Three strictly correlated electrons in a row of three model atoms

On a continuous line, the density ρ is a sum of normalized peaks, with weights 1.25 for exp(−|x|), 1 for exp(−1.5|x − 5|) and 0.75 for exp(−2|x − 9|). Pairs at distance d repel with w = exp(−d/5)/d. V is the least mean repulsion of any plan, a joint distribution of the three positions with density ρ.

Bounds on the repulsion are rounded outwards (lower ones down, upper ones up), but the terms of a sum to the nearest. Gaps come from the printed numbers.

Let N(x) be the mean number to the left of x. For falling, convex w, Seidl's plan is optimal (Colombo, De Pascale and Di Marino): draw t uniformly from (0, 1), and put the electrons where N(x) = t, t + 1 and t + 2. It keeps the count in every interval as steady as whole numbers allow. Here the electrons' territories meet at x = 0.91 and 5.47.

To bound its energy, cut t into K equal slices. Since w is convex, a pair's mean repulsion in a slice is at least w at its mean distance (Jensen), and at most the chord of w there, drawn across all distances that the positions' ranges allow (w at the least, if they are unbounded). For K = 5, with the chords from unrounded positions:
t | ranges of the positions | mean positions | repulsion ≥ | ≤
0 to 0.2 | −∞ to −1.14, 0.91 to 2.35, 5.47 to 6.51 | −2.14, 1.48, 5.86 | 0.1339 + 0.0252 + 0.0951 ≥ 0.254 | 0.478
0.2 to 0.4 | −1.14 to −0.45, 2.35 to 4.24, 6.51 to 8.55 | −0.75, 3.52, 7.83 | 0.0997 + 0.0210 + 0.0980 ≥ 0.218 | 0.305
0.4 to 0.6 | −0.45 to −0.04, 4.24 to 4.77, 8.55 to 8.97 | −0.23, 4.54, 8.79 | 0.0808 + 0.0183 + 0.1006 ≥ 0.199 | 0.205
0.6 to 0.8 | −0.04 to 0.33, 4.77 to 5.08, 8.97 to 9.32 | 0.13, 4.93, 9.12 | 0.0798 + 0.0184 + 0.1032 ≥ 0.201 | 0.204
0.8 to 1 | 0.33 to 0.91, 5.08 to 5.47, 9.32 to ∞ | 0.59, 5.25, 9.82 | 0.0845 + 0.0171 + 0.0877 ≥ 0.189 | 0.230

Averaging over the slices, with the last upper bound standing for V in gap/V:
K | V ≥ | V ≤ | gap/V | time
1 | 0.209 | no bound | – | 0.03 s
2 | 0.210 | 0.754 | 253% | 0.01 s
5 | 0.2122 | 0.2844 | 34% | 0.03 s
20 | 0.2143 | 0.2210 | 3.1% | 0.1 s
100 | 0.21478 | 0.21532 | 0.25% | 0.4 s
500 | 0.214835 | 0.214890 | 0.026% | 2 s

The dual certificate is the Kantorovich potential u, whose slope at x is the leftward force from the other electrons when one is at x. With u(−∞) = 0, uncertified and from unrounded positions:
x | ρ | N(x) | the others | u′ | u
−4 | 0.011 | 0.011 | 1.0, 5.5 | 0.035 | 0.092
−3 | 0.031 | 0.031 | 1.0, 5.6 | 0.056 | 0.136
−2 | 0.085 | 0.085 | 1.3, 5.7 | 0.087 | 0.207
−1 | 0.23 | 0.230 | 2.8, 7.0 | 0.066 | 0.295
0 | 0.63 | 0.625 | 4.8, 9.0 | 0.038 | 0.340
1 | 0.23 | 1.021 | −3.4, 5.5 | −0.003 | 0.377
2 | 0.093 | 1.171 | −1.3, 6.2 | −0.035 | 0.341
3 | 0.068 | 1.244 | −0.9, 7.3 | −0.009 | 0.321
4 | 0.18 | 1.350 | −0.6, 8.4 | 0.005 | 0.319
5 | 0.75 | 1.746 | 0.2, 9.2 | 0.012 | 0.329
6 | 0.17 | 2.138 | −1.5, 1.7 | −0.052 | 0.305
7 | 0.052 | 2.231 | −1.0, 2.8 | −0.054 | 0.251
8 | 0.11 | 2.295 | −0.8, 3.6 | −0.047 | 0.201
9 | 0.75 | 2.624 | 0.0, 4.8 | −0.051 | 0.153
10 | 0.10 | 2.949 | 0.7, 5.3 | −0.040 | 0.106

Moving the peaks, with their shapes fixed (K = 200):
centres | V ≥ | V ≤
0, 2.5, 4.5 | 0.60708 | 0.60746
0, 3.75, 6.75 | 0.34171 | 0.34196
0, 7.5, 13.5 | 0.10749 | 0.10766
0, 10, 18 | 0.06761 | 0.06778